Conserved strings in an Ising–XXZ model on a tree of five sites

Each site has a spin ½ with Pauli matrices X, Y, Z, and a string is a product of these. Find the lowest eigenvalue E₀, and the next, of
  (a) H = Z₁Z₂ + Z₂Z₃ + Z₂Z₄ + Z₄Z₅ + 2X₂X₄ + 2Y₂Y₄
  (b) H = Z₁Z₂ + 4Z₂Z₃ + Z₂Z₄ + 4Z₄Z₅ + 4X₂X₄ + 4Y₂Y₄
  (c) H = Z₁Z₂ + Z₂Z₃ + Z₂Z₄ + 3Z₄Z₅ + X₂X₄ + Y₂Y₄
  (d) H = 3Z₁Z₂ + 3Z₂Z₃ + Z₂Z₄ + Z₄Z₅ + 2X₂X₄ + 2Y₂Y₄

Lower bounds are rounded down. Percentages come from the rounded numbers as printed.

(a) A sum Σ aP of mutually anticommuting strings squares to Σ a², so it is at least −√(Σ a²). Splitting the terms into such groups,
  Z₂Z₃ + 2X₂X₄ ≥ −√(1 + 4) = −√5
  2Y₂Y₄ + Z₄Z₅ ≥ −√(4 + 1) = −√5
  Z₁Z₂ + Z₂Z₄ ≥ −2 (term by term)
and E₀ ≥ −2 − 2√5 ≥ −6.4722.

The independent strings q₁ = Z₁Z₃, q₂ = Z₂Z₄ and q₃ = Z₁Z₂Z₄Z₅ commute with each other and with every term, so each can be set to ±1. Since Z₂Z₃ = q₁·Z₁Z₂, Z₄Z₅ = q₃·Z₁Z₂, Y₂Y₄ = −q₂·X₂X₄, Z₂Z₄ = q₂,
  H = q₂ + (1 + q₁ + q₃)Z₁Z₂ + (2 − 2q₂)X₂X₄.
Here Z₁Z₂ and X₂X₄ anticommute. In a sector their sum is traceless, and gives a square root with either sign.

Each row is a sector. Its lowest level is the constant, if any, minus the length of each vector of coefficients.
q₁ q₂ q₃ | constant | coefficients of Z₁Z₂, X₂X₄ | lowest level
+ + + | 1 | (3, 0) | −2
+ + − | 1 | (1, 0) | 0
+ − + | −1 | (3, 4) | −6
+ − − | −1 | (1, 4) | −1 − √17 ≈ −5.123
− + + | 1 | (1, 0) | 0
− + − | 1 | (−1, 0) | 0
− − + | −1 | (1, 4) | −1 − √17 ≈ −5.123
− − − | −1 | (−1, 4) | −1 − √17 ≈ −5.123

Each choice of the q's and of the roots' signs holds two states. So E₀ = −6, with two states. The next level is −1 − √17, and the gap is 5 − √17 ≈ 0.8769. The first bound was 7.9% too low.

(b) Grouping the terms,
  4Z₂Z₃ + 4X₂X₄ ≥ −√(16 + 16) = −4√2
  4Y₂Y₄ + 4Z₄Z₅ ≥ −√(16 + 16) = −4√2
  Z₁Z₂ + Z₂Z₄ ≥ −2 (term by term)
and E₀ ≥ −2 − 8√2 ≥ −13.3138.

As before,
  H = q₂ + (1 + 4q₁ + 4q₃)Z₁Z₂ + (4 − 4q₂)X₂X₄.

q₁ q₂ q₃ | constant | coefficients of Z₁Z₂, X₂X₄ | lowest level
+ + + | 1 | (9, 0) | −8
+ + − | 1 | (1, 0) | 0
+ − + | −1 | (9, 8) | −1 − √145 ≈ −13.042
+ − − | −1 | (1, 8) | −1 − √65 ≈ −9.062
− + + | 1 | (1, 0) | 0
− + − | 1 | (−7, 0) | −6
− − + | −1 | (1, 8) | −1 − √65 ≈ −9.062
− − − | −1 | (−7, 8) | −1 − √113 ≈ −11.630

Each choice of the q's and of the roots' signs holds two states. So E₀ = −1 − √145 ≈ −13.0416, with two states. The next level is −1 − √113, and the gap is −√113 + √145 ≈ 1.4114. The first bound was 2.1% too low.

(c) Grouping the terms,
  Z₂Z₃ + X₂X₄ ≥ −√(1 + 1) = −√2
  Y₂Y₄ + 3Z₄Z₅ ≥ −√(1 + 9) = −√10
  Z₁Z₂ + Z₂Z₄ ≥ −2 (term by term)
and E₀ ≥ −2 − √2 − √10 ≥ −6.5765.

As before,
  H = q₂ + (1 + q₁ + 3q₃)Z₁Z₂ + (1 − q₂)X₂X₄.

q₁ q₂ q₃ | constant | coefficients of Z₁Z₂, X₂X₄ | lowest level
+ + + | 1 | (5, 0) | −4
+ + − | 1 | (−1, 0) | 0
+ − + | −1 | (5, 2) | −1 − √29 ≈ −6.385
+ − − | −1 | (−1, 2) | −1 − √5 ≈ −3.236
− + + | 1 | (3, 0) | −2
− + − | 1 | (−3, 0) | −2
− − + | −1 | (3, 2) | −1 − √13 ≈ −4.606
− − − | −1 | (−3, 2) | −1 − √13 ≈ −4.606

Each choice of the q's and of the roots' signs holds two states. So E₀ = −1 − √29 ≈ −6.3852, with two states. The next level is −1 − √13, and the gap is −√13 + √29 ≈ 1.7796. The first bound was 3.0% too low.

(d) Grouping the terms,
  3Z₁Z₂ + 2X₂X₄ ≥ −√(9 + 4) = −√13
  3Z₂Z₃ + 2Y₂Y₄ ≥ −√(9 + 4) = −√13
  Z₂Z₄ + Z₄Z₅ ≥ −2 (term by term)
and E₀ ≥ −2 − 2√13 ≥ −9.2112.

As before,
  H = q₂ + (3 + 3q₁ + q₃)Z₁Z₂ + (2 − 2q₂)X₂X₄.

q₁ q₂ q₃ | constant | coefficients of Z₁Z₂, X₂X₄ | lowest level
+ + + | 1 | (7, 0) | −6
+ + − | 1 | (5, 0) | −4
+ − + | −1 | (7, 4) | −1 − √65 ≈ −9.062
+ − − | −1 | (5, 4) | −1 − √41 ≈ −7.403
− + + | 1 | (1, 0) | 0
− + − | 1 | (−1, 0) | 0
− − + | −1 | (1, 4) | −1 − √17 ≈ −5.123
− − − | −1 | (−1, 4) | −1 − √17 ≈ −5.123

Each choice of the q's and of the roots' signs holds two states. So E₀ = −1 − √65 ≈ −9.0623, with two states. The next level is −1 − √41, and the gap is −√41 + √65 ≈ 1.6591. The first bound was 1.6% too low.